A Peierls distortion of the Kondo lattice model on the sawtooth chain at n = 3/2

Spin-½ electrons move on an infinite one-dimensional lattice with sites A, B, C and D in each cell. Each site i also has a localized spin ½, labelled i′. Each cell's bonds, with the far end's cell offset in brackets, are of two types:
  α (base): A–C, C–A(1), with t = 1
  β (teeth): A–B, B–C, C–D, D–A(1), with t = 1.4
Coordination numbers are 4 for A and C, and 2 for B and D.

  H = −Σ_bonds t T_ij + Σ_sites J_K S_i·S_i′,

with T_ij = Σ_σ (c†_iσ c_jσ + h.c.), n_i = n_i↑ + n_i↓ and S_i the spin at i. Here J_K = 6. There are n = 3/2 electrons per site, or 6 per cell, and e is the ground-state energy per site. A static distortion multiplies t by 1 + u on A–B and D–A(1), and by 1 − u on B–C and C–D, at an elastic cost Ku² per site, with |u| ≤ 1. For which K does the minimum of Φ = e(u) + Ku² provably lie at u ≠ 0, and where?

Bounds on e, Φ and |u| are rounded outwards (lower ones down, upper ones up), and the limits on K down. Gaps come from the printed numbers.

Lower bounds come from Anderson's argument. In a symmetry-averaged state equivalent terms have equal means, so one cell of H − μ Σ n_i has the same mean as any cluster operator h with the same total coefficient for each type of term. That mean is at least the lowest level of h over all particle numbers. The equivalent sites are A ~ C and B ~ D. At u ≠ 0 only the symmetries that keep the distortion count, so some types split. The coefficients are optimized on the sites A0 B0 C0, and then on A0 B0 C0 D0 A1, in 0.8 s a point. Sites are named by position, so B1 is site B of cell 1. Upper bounds are from matrix-product states of bond dimension up to 56. The gap between the two is given relative to the energy 0.670 that the undistorted trial state gains over uncorrelated sites, filled at random so as to minimize just the on-site terms. At u = 0 these have energy −2.250.

At u = 0, with sites numbered from 1 as listed, the coefficients on three sites, at μ = 5.34, round to
  h = −2 T_13 − 5.6(T_12 + T_23)/2 + 12(S_1·S_1′ + S_3·S_3′)/2 + 12 S_2·S_2′ − 10.68(n_1 + n_3)/2 − 10.68 n_2.
With 0, 1, 2, … electrons the lowest levels are about 0.00, −20.89, −32.30, −41.22, −44.167, −44.168, −42.72. The proved minimum gives e ≥ [−44.1680 + 5.34 × 6]/4 = −3.032.

At u = 0.5, the coefficients on three sites, at μ = 5.16, round to
  h = −2 T_13 − 4.2 T_12 − 1.4 T_23 + 6 S_1·S_1′ + 12 S_2·S_2′ + 6 S_3·S_3′ − 5.16 n_1 − 10.32 n_2 − 5.16 n_3.
The levels are about 0.00, −20.76, −32.01, −40.88, −43.565, −43.567, −41.28. The proved minimum gives e ≥ [−43.5674 + 5.16 × 6]/4 ≥ −3.152.

The table's other lower bounds, including all those on 5 sites, come from separate certificates that are not shown. Unless stated otherwise, what follows uses the better lower bound in each row.
u | lower bound, 3 sites | lower bound, 5 sites | upper bound | gap
0 | −3.032 | −2.959 | −2.920 | 5.8%
0.1 | −3.038 | −2.998 | – | –
0.2 | −3.053 | −3.025 | −2.926 | 15%
0.3 | −3.078 | −3.058 | −2.934 | 19%
0.4 | −3.111 | −3.097 | −2.945 | 23%
0.5 | −3.152 | −3.142 | −2.960 | 27%
0.6 | −3.200 | −3.192 | −2.978 | 32%
0.8 | −3.319 | −3.311 | −3.030 | 42%
1 | −3.459 | −3.445 | – | –

The lattice distorts if some trial state has Φ below the lower bound at u = 0:
  u = 0.2: −2.926 is too high
  u = 0.3: −2.934 is too high
  u = 0.4: −2.945 is too high
  u = 0.5: (−2.959 + 2.960)/0.5² proves it for K < 0.004
  u = 0.6: (−2.959 + 2.978)/0.6² proves it for K < 0.052
  u = 0.8: (−2.959 + 3.030)/0.8² proves it for K < 0.110
So u ≠ 0 for every K < 0.110. The bound from three sites would prove nothing. If the trial energy at u = 0 were exact, the limit would be 0.171.

A symmetry reverses u, and e is concave in u since H is linear in it. So between grid points e lies above the chords of the lower bounds. At K = 0.089 the best trial state has Φ ≤ −3.030 + 0.089 × 0.8² ≤ −2.973.
range of u | slope of the chord | Φ is at least | verdict
0 to 0.1 | −0.39 | −2.998 | possible
0.1 to 0.2 | −0.27 | −3.022 | possible
0.2 to 0.3 | −0.33 | −3.050 | possible
0.3 to 0.4 | −0.39 | −3.083 | possible
0.4 to 0.5 | −0.45 | −3.120 | possible
0.5 to 0.6 | −0.5 | −3.160 | possible
0.6 to 0.8 | −0.595 | −3.255 | possible
0.8 to 1 | −0.67 | −3.356 | possible
Solving for the crossings, and rounding outwards, leaves 0.03 ≤ |u| ≤ 1.

At K = 0.061, u = 0.8 gives Φ ≤ −2.990, which leaves 0.08 ≤ |u| ≤ 1. At K = 0.2, u = 0 gives Φ ≤ −2.920, which leaves every u. At K = 0.6, u = 0 gives Φ ≤ −2.920, which leaves |u| ≤ 0.83.